Building a superpotential for the attractive Hellmann potential in two dimensions, one function at a time

In the continuum in two dimensions, H = −½∇² + V(r) in atomic units, with V(r) = −(1 + 4e^(−5r))/r. Bound the lowest level E with m = 0 and with |m| = 2 by factorizing H. Errors are relative to the binding energy.

Bounds are rounded outwards (lower ones down, upper ones up). Errors come from the printed numbers, unless stated otherwise; those marked "under" are worst cases, rounded up.

For m = 0 and any φ(r), let A = d/dr − 1/(2r) + φ. On reduced radial functions H = ½A†A + L, where L = V + ½(φ′ + φ/r − φ²), so E ≥ inf L (Barta), as A†A ≥ 0. If the solution of Au = 0 has a finite norm and energy, it gives the upper bound ⟨L⟩. Maximizing inf L is a convex problem. Of 27 candidate terms, each step adds the one that does best and can be rounded and proved in interval arithmetic, with near ties going to the shorter formula. A few of the others, picked by rank, are compared with it, using unrounded and uncertified optima. The tables give each step's bounds, L at a few radii, and the time to round and prove the lower bound. Errors are measured from the middle of the node count's interval.

1. Alone, 1/(0.5 + r) leaves an error of 21%. Using e^(−2r) instead would make it 1.1 times as large, and using a constant instead would make it 2.2 times as large. With φ = 5.4/(0.5 + r), L = −1/r + 2.7/(r(0.5 + r)) − 17.28/(0.5 + r)² − 4e^(−5r)/r ≥ −41.3, tightest at r ≈ 0.046. Here u = √r (0.5 + r)^(−5.4).
2. Adding a constant removes 99% of the error. That gain would be 98% as large with r e^(−2r), 92% with e^(−5r) and under 1% with 1/√r. With φ = 1.09/(0.5 + r) + 7.833, L = 2.9165/r − 30.6779445 + 0.545/(r(0.5 + r)) − 8.53797/(0.5 + r) − 1.13905/(0.5 + r)² − 4e^(−5r)/r ≥ −34.125, tightest at r ≈ 0.043 and 0.37. Here u = √r (0.5 + r)^(−1.09) exp(−7.833r).
3. Adding 1/(0.2 + r) removes 95% of the error. That gain would be 93% as large with r/√(0.25 + r²), 67% with r/(0.04 + r²) and under 1% with 1/√r. With φ = 1.217/(0.5 + r) + 7.727 − 0.0322/(0.2 + r), L = 2.8635/r − 29.8532645 − 0.0161/(r(0.2 + r)) + 0.2488094/(0.2 + r) + 0.6085/(r(0.5 + r)) − 9.403759/(0.5 + r) + 0.01558158/(0.2 + r)² + 0.0391874/((0.5 + r)(0.2 + r)) − 1.3490445/(0.5 + r)² − 4e^(−5r)/r ≥ −34.0761, tightest at r ≈ 0.048 and 0.19.
4. Adding r e^(−4r²) removes 68% of the error. That gain would be 86% as large with r/(0.25 + r²). With φ = 1.136/(0.5 + r) + 7.859 − 0.0262/(0.2 + r) − 0.1735r e^(−4r²), φ′ = −4.544/(1 + 2r)² + 0.655/(1 + 5r)² + 0.1735(8r² − 1)e^(−4r²) and L ≥ −34.07427, tightest at r ≈ 0.058 and 0.24.

A validated node count gives −34.0734171 < E < −34.0734169.
step | lower | error | upper | error | L(0.005) | L(0.035) | L(0.087) | L(0.18) | L(0.4) | time
1 | −41.3 | 21% | −33.27 | 2.4% | 21.3 | −40.7 | −38.5 | −29.9 | −17.7 | 20 ms
2 | −34.125 | 0.15% | −34.0734082 | 0.000026% | −33.158 | −34.120 | −34.093 | −34.077 | −34.119 | 60 ms
3 | −34.0761 | 0.0079% | −34.0734138 | 9.4×10⁻⁶% | −34.0666 | −34.0755 | −34.0748 | −34.0760 | −34.0082 | 0.1 s
4 | −34.07427 | 0.0025% | −34.07341700 | under 3×10⁻⁷% | −34.06543 | −34.07338 | −34.07382 | −34.07389 | −34.07368 | 0.2 s

Refitting without one term multiplies the final unrounded error by 970 (1/(0.5 + r)), 150 (a constant), 60 (1/(0.2 + r)) and 3.1 (r e^(−4r²)). At step 2 the dual optimum (uncertified), the lowest-energy distribution that these terms can't rule out, puts probabilities 0.738 and 0.262 at r ≈ 0.0397 and 0.374. Its ⟨r⟩ ≈ 0.127 and ⟨V⟩ ≈ −80.7 compare with the true 0.105 and −80.7.

For |m| = 2, L = V + ½(φ′ + 5φ/r − φ²).

1. Alone, 1/√r leaves an error of 23%. Using 1/(2 + r) instead would make it 2.0 times as large, and using 1/r instead would make it 2.4 times as large. With φ = 1/√r, L = 2.25/r^(3/2) − 1.5/r − 4e^(−5r)/r ≥ −0.0988, tightest at r ≈ 5.1. Here u = r^(5/2) exp(−2√r).
2. Adding 1/(2 + r) removes 91% of the error. That gain would be 97% as large with r/√(25 + r²). With φ = 2.9/√r − 6.2/(2 + r), L = 6.525/r^(3/2) − 5.205/r − 15.5/(r(2 + r)) + 17.98/(√r (2 + r)) − 16.12/(2 + r)² − 4e^(−5r)/r ≥ −0.0817, tightest at r ≈ 8.9. Here u = r^(5/2) (2 + r)^(6.2) exp(−5.8√r).
3. Adding a constant removes 80% of the error. That gain would be 72% as large with r/(4 + r²). With φ = 0.7/√r − 1.5/(2 + r) + 0.3037, L = 1.575/r^(3/2) − 0.48575/r − 0.21259/√r − 0.046116845 − 3.75/(r(2 + r)) + 1.05/(√r (2 + r)) + 0.45555/(2 + r) − 0.375/(2 + r)² − 4e^(−5r)/r ≥ −0.08037, tightest at r ≈ 3.2 and 9.0.

A validated node count gives −0.08003352 < E < −0.08003351.
step | lower | error | upper | error | L(2) | L(4.4) | L(7.1) | L(11) | L(20) | time
1 | −0.0988 | 23% | −0.0729 | 8.9% | 0.0454 | −0.0971 | −0.0923 | −0.0747 | −0.0498 | 20 ms
2 | −0.0817 | 2.1% | −0.07973 | 0.38% | −0.0622 | −0.0806 | −0.0812 | −0.0811 | −0.0731 | 60 ms
3 | −0.08037 | 0.42% | −0.0800263 | 0.0090% | −0.07524 | −0.08014 | −0.08027 | −0.08025 | −0.07825 | 80 ms

At step 2 the dual optimum (uncertified), the lowest-energy distribution that these terms can't rule out, puts probabilities 0.256 and 0.744 at r ≈ 3.34 and 8.40. Its ⟨r⟩ ≈ 7.10 and ⟨V⟩ ≈ −0.165 compare with the true 7.49 and −0.160.

These factorizations alone put the excitation energy between 33.9930 and 33.9943.